38 particles with the Coulomb repulsion 1/r in a periodic 2D cell

38 identical classical particles lie in a periodic cell of area 38, which is a 60° rhombus. They and their images interact by v(r) = 1/r, in a uniform neutralizing background. Enclose e₀, the least value of the energy per particle e.

Bounds, including those on the frustration, are rounded outwards (lower ones down, upper ones up) after allowing for numerical error, which can move even a round value. Gaps come from the printed bounds.

The edges are 6.624, 6.624, and the wave exp(2πik·x) with indices (n₁ n₂) has k² = q/32.909, where q = n₁² + n₂² − n₁n₂. Take Ewald's split v = s + w with s = erfc(√π r)/r, and let a hat denote the Fourier transform. Then e = b + ½ Σ s(r) + ½ Σ m ŵ(k). The first sum is over a particle's partners and images, averaged over particles, and the second over k ≠ 0, with m = |Σ exp(2πik·x)|²/1444. The constant is b = [−ŝ(0) − w(0)]/2 = −2. Both sums are nonnegative, so e₀ ≥ −2.0001.

A Bravais lattice fits if its reciprocal basis has integer indices with determinant ±38. The best found are:
basis | q | first three r (partners) | ½ Σ s | ½ Σ m ŵ | e, at most
(1 6) (7 4) | 31, 37 | 0.971 (2), 1.06 (2), 1.257 (2) | 0.02419 | 0.02419 | −1.95162
(6 4) (1 7) | 28, 43 | 0.922 (2), 1.143 (2), 1.22 (2) | 0.028004 | 0.028004 | −1.9439
(4 −2) (5 7) | 28, 39 | 0.922 (2), 1.089 (2), 1.361 (2) | 0.0290 | 0.0290 | −1.9420
(1 5) (8 2) | 21, 52 | 0.799 (2), 1.257 (2), 1.427 (2) | 0.0583 | 0.0583 | −1.8834
The best of 304 numerical descents is lower by 0.00540. A particle's nearest partners average 0.16 at 0.93, 0.32 at 0.97, 0.95 at 1.02–1.04, 3.63 at 1.05–1.12, 0.63 at 1.15–1.16 and 0.32 at 1.23, and its verified energy gives e₀ ≤ −1.95702.

Following Delsarte and Yudin, move a function g(x) = Σ g_k cos(2πk·x)/38 from the first sum to the second. Both stay nonnegative if g lies below s summed over images and g_k ≥ −ŵ(k), and the bound rises by [g₀ − g(0)]/2. Linear programs find g, and Taylor bounds on boxes prove the inequality. Gaps are relative to the 0.0430 between b and the upper bound. Unused waves have g_k = 0, so their ½ Σ m ŵ is dropped, which is listed for the best trial on the same scale. The relaxed (dual) optimum can give an unused wave an impossible m ≤ −0.002, and the first with k² < 5.5 is named.
q up to | waves | lower bound | gap | dropped | violated | seconds
9 | 36 | −1.9966 | 92% | 50% | m(4 2) = −0.24 | 0.1
21 | 84 | −1.9829 | 60% | 48% | m(5 5) = −0.35 | 0.1
36 | 126 | −1.9808 | 55% | 42% | m(7 7) = −0.076 | 0.09
73 | 264 | −1.96076 | 8.7% | under 0.1% | m(10 6) = −0.063 | 0.1
109 | 396 | −1.96042 | 7.9% | under 0.1% | m(12 8) = −0.0055 | 0.3
163 | 594 | −1.96042 | 7.9% | under 0.1% | – | 0.2
So −1.96042 ≤ e₀ ≤ −1.95702.

Some waves of the best certificate, with m averaged over those related by symmetry (uncertified; 0 means zero within the solvers' tolerance):
indices | number | q | k | ŵ | ŵ + g_k | m, relaxed | m, trial
(1 1) | 6 | 1 | 0.174 | 3.80 | 3.83 | 0 | 6×10⁻⁷
(2 1) | 6 | 3 | 0.302 | 1.49 | 1.50 | 0 | 1×10⁻⁵
(2 2) | 6 | 4 | 0.349 | 1.10 | 1.11 | 0 | 2×10⁻⁶
(4 2) | 6 | 12 | 0.604 | 0.215 | 0.196 | 0 | 0.00048
(4 3) | 12 | 13 | 0.629 | 0.183 | 0.162 | 0 | 4×10⁻⁵
(4 4) | 6 | 16 | 0.697 | 0.115 | 0.0916 | 0 | 2×10⁻⁶
(5 3) | 12 | 19 | 0.760 | 0.0748 | 0.0514 | 0 | 0.00063
(5 4) | 12 | 21 | 0.799 | 0.0566 | 0.0339 | 0 | 2×10⁻⁶
(5 5) | 6 | 25 | 0.872 | 0.0332 | 0.0136 | 0 | 0.0012
(6 3) | 6 | 27 | 0.906 | 0.0256 | 0.00846 | 0 | 0.0012
(6 4) | 12 | 28 | 0.922 | 0.0225 | 0.00627 | 0 | 0.0013
(6 5) | 12 | 31 | 0.971 | 0.0154 | 0.0021 | 0 | 0.016
(6 6) | 6 | 36 | 1.046 | 0.00837 | 0 | 0.071 | 0.025
(7 4) | 12 | 37 | 1.060 | 0.00742 | 0 | 0.18 | 0.38
(7 5) | 12 | 39 | 1.089 | 0.00584 | 0 | 0.28 | 0.017
(7 6) | 12 | 43 | 1.143 | 0.00364 | 0.00053 | 0 | 0.011
(8 4) | 6 | 48 | 1.208 | 0.00204 | 0.00097 | 0 | 0.040
(7 7) | 6 | 49 | 1.220 | 0.00182 | 0.0015 | 0 | 0.0068
(8 5) | 12 | 49 | 1.220 | 0.00182 | 0.0012 | 0 | 0.021
(8 6) | 12 | 52 | 1.257 | 0.00129 | 0.0017 | 0 | 0.0080
(8 7) | 12 | 57 | 1.316 | 0.000738 | 0.0021 | 0 | 0.0026
Over all waves, and from unrounded values, the trial's ½ Σ (ŵ + g_k) m is 54% of the gap, with 8% from (4 2), and its pairs' s − g is the rest.

The infinite triangular crystal has e = −1.9605158. This cell provably frustrates it, by between 9.5×10⁻⁵ and 0.0035 per particle.